Bosons at fillings 1, 3 and 10 of the lowest Landau level, with Yukawa repulsion and a contact force

Spinless bosons on the infinite plane are confined to the lowest Landau level, with ν particles per flux quantum. Lengths are in magnetic lengths. The pair potential is v(r) = 5 exp(−0.8r)/r, with transform v̂(k) = 5 × 2π/√(k² + 0.64). A contact force adds the pseudopotential V₀ = 1. We bound ε, the least interaction energy per particle less the uniform mean field, in this projected model.

Bounds are rounded outwards: lower ones and their terms down, and upper ones (the trial states' energies) up. Gaps and percentages come from the printed numbers.

The guiding centres Rⱼ have a structure factor s = ⟨|Σⱼ exp(ik·Rⱼ)|²⟩/N ≥ 0, averaged over angles and without the mean density's peak. Write x = k² and [f] = ∫s f exp(−x/2) dx. A particle has on average aₘ = 2ν − 2(−1)ᵐ + [Lₘ] ≥ 0 partners of relative angular momentum m, with Laguerre's Lₘ(x). The statistics make aₘ = 0 for odd m. With U = 1 + v̂/(4π), ε = ε₀ + [U]/2, where ε₀ = −½∫U exp(−x/2) dx = −2.829, rounded down. Since s ≥ 0, any W ≤ U has [W] ≤ [U]. A certificate is a W whose moment the constraints bound from below. Interval arithmetic proves each inequality for all x > 0.

ν = 1.
W = −0.34L₁ + 0.05L₃ = −0.29 + 0.19x + 0.15x²/2 − 0.05x³/6 ≤ U

x | 0.5 | 1 | 2 | 4 | 7.4 | 10 | 15
U | 3.341 | 2.952 | 2.539 | 2.161 | 1.882 | 1.766 | 1.632
W | −0.177 | −0.033 | 0.323 | 1.137 | 1.846 | 0.777 | −8.690

So [W] = 0.58 + 0.58ν, and ε ≥ −2.829 + 0.580 = −2.249.

ν = 3. Use the same certificate.

So [W] = 0.58 + 0.58ν, and ε ≥ −2.829 + 1.160 = −1.669.

ν = 10. Use the same certificate.

So [W] = 0.58 + 0.58ν, and ε ≥ −2.829 + 3.190 = 0.361.

From above, a condensate with one vortex in each cell of area 2π has ε = νΣU(G²) exp(−G²/2), over nonzero reciprocal vectors. The triangular lattice's first shells, of six each, have G² = 4π/√3 times 1, 3 and 4, where U = 1.890, 1.528 and 1.459. The table sums all shells, unrounded. Laughlin's 1/p state has aₘ = 0 for m < p, so its energy is at most the largest that the constraints then allow.

State | ν = 1 | ν = 3 | ν = 10
triangular vortex lattice | 0.31 | 0.91 | 3.02
square vortex lattice | 0.35 | 1.05 | 3.50
domains of Laughlin's 1/2 and a vortex lattice | 0.59 (lattice at ν = 5/4) | 1.81 (lattice at ν = 13/4) | –

Optimized lower bounds follow, first from the pair constraints up to a given m, and last with one group of them left out.

Constraints | ν = 1 | ν = 3 | ν = 10 | Time
s ≥ 0 alone | −2.83 | −2.83 | −2.83 | –
m ≤ 1 | −2.83 | −2.83 | −2.83 | 0.01 s
m ≤ 3 | −2.24 | −1.65 | 0.42 | 0.03 s
m ≤ 5 | −2.16 | −1.57 | 0.53 | 0.03 s
m ≤ 7 | −2.16 | −1.57 | 0.53 | 0.05 s
m ≤ 11 | −2.14 | −1.55 | 0.56 | 0.05 s
m ≤ 15 | −2.14 | −1.55 | 0.56 | 0.08 s
m ≤ 19 | −2.14 | −1.55 | 0.56 | 0.09 s
m ≤ 19 without the statistics' zeros | −2.83 | −2.83 | −2.83 | –
m ≤ 19 without aₘ ≥ 0 | −2.23 | −1.63 | 0.48 | –

With gaps relative to |ε₀|:
At ν = 1, −2.14 ≤ ε ≤ 0.31 (87%).
At ν = 3, −1.55 ≤ ε ≤ 0.91 (87%).
At ν = 10, 0.56 ≤ ε ≤ 3.02 (87%).

The first amplitudes at the relaxations' optima are uncertified, and 0 means under 0.0005.

m | 0 | 2 | 4 | 6
pseudopotential Vₘ | 3.17 | 0.197 | 0.0597 | 0.0246
ν = 1: aₘ with pair constraints | 0.72 | 7.38 | 0 | 4.36
in the best trial state | 2.32 | 6.13 | 0 | 8.57
ν = 3: aₘ with pair constraints | 5.35 | 19.71 | 0 | 20.59
in the best trial state | 6.96 | 18.39 | 0 | 25.71
ν = 10: aₘ with pair constraints | 21.58 | 62.65 | 0 | 80.25
in the best trial state | 23.19 | 61.31 | 0 | 85.71